Testing the textbook uncertainty estimate for a three-term power-law potential in three dimensions

(a) A particle in three dimensions has H = −∇² + V with V = 2r² − 1/r + 6/r² (ħ²/2m = 1). E₀ is its lowest energy with angular momentum ℓ = 2. The kinetic energy here is at least (49/4)/⟨r²⟩. Let C be the minimum over s > 0 of F = 49/(4s²) + V(s). Prove or refute the claim E₀ ≥ C.
(b) As in (a), with V = 2r² − 6/r + 6/r².
(c) As in (a), with V = 2r² − 10/r + 6/r².

Bounds, including those on C, are rounded outwards (lower ones down, upper ones up). Gaps and percentages come from the rounded numbers as printed.

(a) Writing ψ = r²Yf(r), with Y a spherical harmonic, makes f a radial function in 7 dimensions, with ∇²f = f″ + 6f′/r and weight r⁶.

Jensen's inequality would settle it if V were convex in r², but −1/r is concave in it. Here F = 2s² − 1/s + 73/(4s²), and
  s²(F − 287/25) = 2s⁴ − 287s²/25 − s + 73/4 = (s − 17/10)²(2s² + 34s/5 + 193/50) + 2(s − 941/500)² + 168/15625 ≥ 0
while F(5/3) = 50/9 − 3/5 + 657/100 = 10373/900 < 11.52556. So C is at most that, and at least 287/25 = 11.48.

For real W(r), integrating ‖f′ + Wf‖² by parts gives H = A†A + U, with A = d/dr + W and U = V + div W − W², where div W = W′ + 6W/r (it is enough to treat f that vanish near r = 0). As A†A ≥ 0, E₀ ≥ inf U, and a number lies under U if the difference can be written with no negative term. With W = kr + b + a/r, U = (2 − k²)r² − 2bkr − 2ak − b² + 7k + (−2ab + 6b − 1)/r + (−a² + 5a + 6)/r², and inf U is largest near a = −0.975, b = 0.0680 and k = 1.40. For W = 7r/5 + 3/50 − 19/(20r),
  div W = 49/5 + 9/(25r) − 19/(4r²) and W² = 49r²/25 + 21r/125 − 6641/2500 − 57/(500r) + 361/(400r²)
  U = r²/25 − 21r/125 + 31141/2500 − 263/(500r) + 139/(400r²)
  r²(U − 24193/2000) = r⁴/25 − 21r³/125 + 3599r²/10000 − 263r/500 + 139/400 = (1/25)(r² − 21r/10 + 3/4)² + (8/65)(r − 13/8)² + 11r²/26000 ≥ 0
so E₀ ≥ 24193/2000 = 12.0965. That exceeds C, so the claim is true here.

Upper bound. The mean energy of any trial state is at least E₀. The state f = r e^(−a²r²/2) has ⟨rⁿ⁺²⟩/⟨rⁿ⟩ = (n + 9)/(2a²) and ⟨r⟩ = 128/(35√π·a), and kinetic energy 39a²/14. So ⟨H⟩ = 39a²/14 + 9/a² − 32a/(35√π) + 12a²/7, which has a minimum near a = 1.20, and a = 6/5 gives E₀ ≤ 702/175 + 25/4 − 192/(175√π) + 432/175 < 12.11101.

So 12.09650 ≤ E₀ ≤ 12.11101, a gap of 0.24% of the height above the bottom of the well (5.95). Numerically (uncertified) E₀ ≈ 12.110241. On the same scale the lower bound misses it by 0.23%, and the upper by 0.013%. C ≈ 11.504217 lies below the numerical E₀ by 10% of that scale.

(b) Jensen's inequality would settle it if V were convex in r², but −6/r is concave in it. Here F = 2s² − 6/s + 73/(4s²), and
  s²(F − 1699/200) = 2s⁴ − 1699s²/200 − 6s + 73/4 = 2(s² − 13/5)² + (381/200)(s − 200/127)² + 71/12700 ≥ 0
while F(5/3) = 50/9 − 18/5 + 657/100 = 7673/900 < 8.526. So C is at most that, and at least 1699/200 = 8.495.

With W = br + a/r, U = (2 − b²)r² + 7b − 2ab − 6/r + (−a² + 5a + 6)/r², and inf U is largest near a = −0.329 and b = 1.41. For W = 7r/5 − 1/(5r),
  div W = 49/5 − 1/r² and W² = 49r²/25 − 14/25 + 1/(25r²)
  U = r²/25 + 259/25 − 6/r + 124/(25r²)
  r²(U − 216/25) = r⁴/25 + 43r²/25 − 6r + 124/25 = (r − 3/2)²(r²/25 + 3r/25 + 99/100) + (r − 33/20)² + 1/100 ≥ 0
so E₀ ≥ 216/25 = 8.64. That exceeds C, so the claim is true here.

Upper bound. The state f = r e^(−a²r²/2) has ⟨rⁿ⁺²⟩/⟨rⁿ⟩ = (n + 9)/(2a²) and ⟨r⟩ = 128/(35√π·a), and kinetic energy 39a²/14. So ⟨H⟩ = 39a²/14 + 9/a² − 192a/(35√π) + 12a²/7, which has a minimum near a = 1.29, and a = 13/10 gives E₀ ≤ 6591/1400 + 900/169 − 1248/(175√π) + 507/175 < 8.907.

So 8.640 ≤ E₀ ≤ 8.907, a gap of 3.8% of the height above the bottom of the well (6.96). Numerically (uncertified) E₀ ≈ 8.8839. On the same scale the lower bound misses it by 3.5%, and the upper by 0.33%. C ≈ 8.4981 lies below the numerical E₀ by 5.5% of that scale.

(c) Jensen's inequality would settle it if V were convex in r², but −10/r is concave in it. Here F = 2s² − 10/s + 73/(4s²), and
  s²(F − 89/15) = 2s⁴ − 89s²/15 − 10s + 73/4 = 2(s² − 7/3)² + (17/5)(s − 25/17)² + 5/612 ≥ 0
while F(3/2) = 9/2 − 20/3 + 73/9 = 107/18 < 5.945. So C is at most that, and at least 89/15 > 5.933.

With W = kr + b + a/r, U = (2 − k²)r² − 2bkr − 2ak − b² + 7k + (−2ab + 6b − 10)/r + (−a² + 5a + 6)/r², and inf U is largest near a = −0.825, b = 0.819 and k = 1.27. For W = 19r/15 + 5/6 − 5/(6r),
  div W = 133/15 + 5/r − 25/(6r²) and W² = 361r²/225 + 19r/9 − 17/12 − 25/(18r) + 25/(36r²)
  U = 89r²/225 − 19r/9 + 617/60 − 65/(18r) + 41/(36r²)
  r²(U − 152/25) = 89r⁴/225 − 19r³/9 + 1261r²/300 − 65r/18 + 41/36 = (r − 1)²[(89/225)(r − 150/89)² + 49/3204] + r³/75 + r²/450 ≥ 0
so E₀ ≥ 152/25 = 6.08. That exceeds C, so the claim is true here.

Upper bound. The state f = r e^(−a²r²/2) has ⟨rⁿ⁺²⟩/⟨rⁿ⟩ = (n + 9)/(2a²) and ⟨r⟩ = 128/(35√π·a), and kinetic energy 39a²/14. So ⟨H⟩ = 39a²/14 + 9/a² − 64a/(7√π) + 12a²/7, which has a minimum near a = 1.36, and a = 4/3 gives E₀ ≤ 104/21 + 81/16 − 256/(21√π) + 64/21 < 6.185.

So 6.080 ≤ E₀ ≤ 6.185, a gap of 1.3% of the height above the bottom of the well (8.20). Numerically (uncertified) E₀ ≈ 6.1142. On the same scale the lower bound misses it by 0.42%, and the upper by 0.86%. C ≈ 5.9409 lies below the numerical E₀ by 2.1% of that scale.